Li²⁺ in a spherical cavity with a harmonic potential: local-energy bounds

In atomic units, H = −½∇² − 3/r + 0.03125r² acts in the 3D continuum region r < 4, with ψ = 0 at r = 4. Bound E, the lowest level with ℓ = 2, from both sides. Levels are counted within that sector.

Bounds, including intermediate ones, are rounded outwards (lower ones down, upper ones up). Gaps and shortfalls come from the printed numbers.

The term 0.03125r² is at least 0. Removing the wall at r = 4 lowers every level, to the Coulomb level n = 2 + 1 = 3, so E ≥ −3²/(2·3²) = −0.5000. A share 0.69 of the kinetic energy holds −3/r above its level n = 3, −0.5/0.69. The other 0.31 sees the empty cavity, whose lowest level exceeds 1.038, so E ≥ 0.31·1.038 − 0.5/0.69 ≥ −0.4029. The tangent 3/r ≤ (21/8)/r² + 6/7 turns the empty cavity's Bessel order 5/2 into 1. That function's first positive zero exceeds 3.831, so E ≥ 3.831²/32 − 6/7 ≥ −0.3986.

Put r = 4x and write the radial function as r² f(x). On 0 < x < 1,
  Hf = [−x f″ − 6f′ − (24 − 16x³)f]/(32x).
The boundary condition is f(1) = 0. If f > 0 inside, E lies between the extremes of the local energy e = Hf/f (Barta). For e to stay finite, f needs f′(0) = −4f(0) (the cusp) and f″(1) = −6f′(1).

For f = a₀ + a₁x + a₂x² + a₃x³ that means 4a₀ + a₁ = 0, a₀ + a₁ + a₂ + a₃ = 0 and 3a₁ + 7a₂ + 12a₃ = 0, so f = 5 − 20x + 24x² − 9x³ = (1 − x)(5 − 15x + 9x²). It has a zero between 0 and 1/2, since f(1/2) = −1/8, and gives no bound.

Degree 6 allows:
  f = (1 − x)(27 − 81x + 108x² − 80x³ + 33x⁴ − 6x⁵) = 27 − 108x + 189x² − 188x³ + 113x⁴ − 39x⁵ + 6x⁶,
  f′ = −108 + 378x − 564x² + 452x³ − 195x⁴ + 36x⁵,
  f″ = 378 − 1128x + 1356x² − 780x³ + 180x⁴,
  32x·Hf = −54x − 24x² + 876x³ − 2490x⁴ + 3564x⁵ − 3152x⁶ + 1808x⁷ − 624x⁸ + 96x⁹,
  e = (−27 − 39x + 399x² − 846x³ + 936x⁴ − 640x⁵ + 264x⁶ − 48x⁷)/(432 − 1296x + 1728x² − 1280x³ + 528x⁴ − 96x⁵).
Expand both polynomials in x^j(1 − x)^(7 − j):
j | numerator | denominator | ratio
0 | −27 | 432 | −0.0625
1 | −228 | 1728 | −0.1319
2 | −402 | 3024 | −0.1329
3 | −381 | 3040 | −0.1253
4 | −183 | 1888 | −0.0969
5 | −70 | 720 | −0.0972
6 | −20 | 160 | −0.1250
7 | −1 | 16 | −0.0625
The denominators are positive, so f has no other zero and e is a weighted mean of the ratios. Rows 2 and 0, rounded outwards, prove −0.1330 ≤ E ≤ −0.0625.

Degree 9 does better:
  f = (1 − x)(191 − 573x + 786x² − 682x³ + 484x⁴ − 330x⁵ + 188x⁶ − 68x⁷ + 11x⁸) = 191 − 764x + 1359x² − 1468x³ + 1166x⁴ − 814x⁵ + 518x⁶ − 256x⁷ + 79x⁸ − 11x⁹,
  f′ = −764 + 2718x − 4404x² + 4664x³ − 4070x⁴ + 3108x⁵ − 1792x⁶ + 632x⁷ − 99x⁸,
  f″ = 2718 − 8808x + 13992x² − 16280x³ + 15540x⁴ − 10752x⁵ + 4424x⁶ − 792x⁷,
  32x·Hf = −690x + 2616x² − 3688x³ + 492x⁴ + 7092x⁵ − 14416x⁶ + 16584x⁷ − 13534x⁸ + 8552x⁹ − 4096x¹⁰ + 1264x¹¹ − 176x¹²,
  e = (−345 + 963x − 881x² − 635x³ + 2911x⁴ − 4297x⁵ + 3995x⁶ − 2772x⁷ + 1504x⁸ − 544x⁹ + 88x¹⁰)/(3056 − 9168x + 12576x² − 10912x³ + 7744x⁴ − 5280x⁵ + 3008x⁶ − 1088x⁷ + 176x⁸).
Expand both polynomials in x^j(1 − x)^(10 − j):
j | numerator | denominator | ratio
0 | −345 | 3056 | −0.11289
1 | −2487 | 21392 | −0.11626
2 | −7739 | 67584 | −0.11451
3 | −14415 | 126368 | −0.11407
4 | −17760 | 155136 | −0.11448
5 | −15104 | 131232 | −0.11509
6 | −8832 | 77760 | −0.11358
7 | −3611 | 31968 | −0.11296
8 | −1007 | 8768 | −0.11485
9 | −167 | 1456 | −0.11470
10 | −13 | 112 | −0.11607
Rows 1 and 0 prove −0.11626 ≤ E ≤ −0.11289.

The next level in the sector is Δ ≈ 1.29 higher. Polynomials fitted to flatten e about a numerical solution's energy, checked exactly, give:
degree | lower | upper | gap/Δ | seconds
5 | −0.20 | 0.01 | 0.16 | 0.006
7 | −0.1187 | −0.1097 | 0.0070 | 0.01
9 | −0.11447 | −0.11425 | 1.7e-4 | 0.02
11 | −0.1143627 | −0.1143595 | 2.5e-6 | 0.02
14 | −0.1143611541 | −0.1143611475 | 5.1e-9 | 0.03

At E ≈ −0.1144 the eigenfunction's series begins 1 − 4x + 7.12x² − 7.73x³ + 6.32x⁴ − 4.88x⁵, and f/191 begins 1 − 4x + 7.12x² − 7.69x³ + 6.10x⁴ − 4.26x⁵. The printed f of degree 9 has ⟨r⟩ ≈ 2.186, against 2.186 for the eigenfunction (both uncertified). Its bounds are 0.0026 Δ apart, while its mean energy is only 1.5e-8 Δ above E (from unrounded values). The comparison bounds fall short of the best upper bound by 0.30 Δ (free atom), 0.22 Δ (shared kinetic energy) and 0.22 Δ (inverse-square tangent).

The sector's lowest level of H + g/r is concave in g, with slope ⟨1/r⟩. Local-energy bounds put it above −0.06420 at g = 0.1, above −0.16496 at g = −0.1 and below −0.11436 at g = 0. The two chords give 0.5016 ≤ ⟨1/r⟩ ≤ 0.5060.